Necessary and sufficient conditions for the well (1 + r)e^(−r) to bind in two dimensions

In the continuum in two dimensions, H = −∇² − g v(r) (ħ = 1, mass ½), with v(r) = (1 + r)e^(−r). For angular momenta m = 1, 2, 3, 4, 6, 7 and 8, bound the coupling at which the first bound state appears.

Bounds and their coefficients are rounded outwards (lower bounds down, sufficient couplings up). The table of lower bounds and the errors come from the printed numbers.

With t = ln r and λ = m, a sector binds exactly when some w(t), which stands for the radial function, has ∫(w′² + λ²w²) dt < g∫q w² dt, where q = r²v. Hölder's inequality and the sharp Sobolev inequality on the line then require g^p I(p) ≥ C(2λ)^(2p−1), with I(p) = ∫q^p dt and C = p^p Γ(p)²/((p − 1)^(p−1) Γ(2p)) (Glaser–Martin–Grosse–Thirring). p = 1 is Bargmann's condition.

I(1) = ∫ r(1 + r)e^(−r) dr = 3, so g ≥ 2λ/3
I(5/4) = ∫ r^(3/2) (1 + r)^(5/4) e^(−5r/4) dr ≈ 3.08223, so g ≥ 1.0477λ^(6/5)
I(3/2) = ∫ r²(1 + r)^(3/2) e^(−3r/2) dr ≈ 3.24299, so g ≥ 1.1656λ^(4/3)
I(2) = ∫ r³(1 + r)²e^(−2r) dr = 15/4 = 3.75, so g ≥ 1.1925λ^(3/2)
I(3) = ∫ r⁵(1 + r)³e^(−3r) dr = 12040/2187 ≈ 5.50526, so g ≥ 1.0935λ^(5/3)
I(4) = ∫ r⁷(1 + r)⁴e^(−4r) dr = 564165/65536 ≈ 8.60847, so g ≥ 1.0017λ^(7/4)
I(6) = ∫ r¹¹(1 + r)⁶e^(−6r) dr = 391315925/17006112 ≈ 23.0103, so g ≥ 0.88466λ^(11/6)
p → ∞ is Hardy's bound. q peaks at r ≈ 2.73, where dq/dr = r(2 + 2r − r²)e^(−r) vanishes, and q ≤ 1.8131 gives g ≥ 0.55154λ².

The resulting lower bounds on g are:
m | p = 1 | 5/4 | 3/2 | 2 | 3 | 4 | 6 | ∞
1 | 0.666 | 1.04 | 1.165 | 1.192 | 1.09 | 1.00 | 0.884 | 0.551
2 | 1.33 | 2.40 | 2.93 | 3.37 | 3.471 | 3.36 | 3.15 | 2.20
3 | 2.00 | 3.91 | 5.04 | 6.19 | 6.823 | 6.850 | 6.62 | 4.96
4 | 2.66 | 5.52 | 7.40 | 9.54 | 11.02 | 11.332 | 11.23 | 8.82
6 | 4.00 | 8.99 | 12.7 | 17.5 | 21.6 | 23.04 | 23.625 | 19.8
7 | 4.66 | 10.8 | 15.6 | 22.0 | 28.0 | 30.1 | 31.341 | 27.0
8 | 5.33 | 12.7 | 18.6 | 26.9 | 34.9 | 38.1 | 40.03 | 35.2

Any trial w gives a sufficient coupling, the left side's integral over the right's. Calogero's has a kink at r = R, and the Sobolev optimizers are smooth.
m = 1: min(r/R, R/r) with R = 2.6 gives 2/1.3193, or 1.52. sech(ln(r/2.4)) gives (8/3)/2.20539, or 1.2092.
m = 2: min(r/R, R/r)² with R = 2.6 gives 4/0.80381, or 4.98. sech²(ln(r/2.5)) gives (32/5)/1.82462, or 3.508.
m = 3: min(r/R, R/r)³ with R = 2.7 gives 6/0.56850, or 10.56. sech³(ln(r/2.6)) gives (384/35)/1.58919, or 6.904.
m = 4: min(r/R, R/r)⁴ with R = 2.7 gives 8/0.43707, or 18.4. sech³(4 ln(r/2.6)/3) gives (512/35)/1.28481, or 11.386.
m = 6: min(r/R, R/r)⁶ with R = 2.7 gives 12/0.29710, or 40.4. sech⁵(6 ln(r/2.6)/5) gives (2048/77)/1.12421, or 23.659.
m = 7: min(r/R, R/r)⁷ with R = 2.8 gives 14/0.25549, or 54.8. sech⁵(7 ln(r/2.7)/5) gives (1024/33)/0.984687, or 31.513.
m = 8: min(r/R, R/r)⁸ with R = 2.8 gives 16/0.22422, or 71.4. sech⁸(ln(r/2.6)) gives (524288/12155)/1.06770, or 40.399.

A validated node count gives the true thresholds, and relative errors are measured from the middle of its interval. The table has them for the better upper bound and for the best finite p above. Its last columns share out the latter's loss, unless that is negligible, between the two inequalities, in the true state (uncertified).
m | between | upper bound's error | p | its error | Hölder's share | Sobolev's
1 | 1.20420 and 1.20421 | 0.41% | 2 | 1.0% | 74% | 26%
2 | 3.4944 and 3.4945 | 0.39% | 3 | 0.67% | 67% | 33%
3 | 6.8808 and 6.8809 | 0.34% | 4 | 0.45% | 63% | 37%
4 | 11.3671 and 11.3672 | 0.17% | 4 | 0.31% | 65% | 35%
6 | 23.6451 and 23.6452 | 0.059% | 6 | 0.085% | 70% | 30%
7 | 31.4378 and 31.4379 | 0.24% | 6 | 0.31% | 57% | 43%
8 | 40.3332 and 40.3333 | 0.16% | 6 | 0.75% | 55% | 45%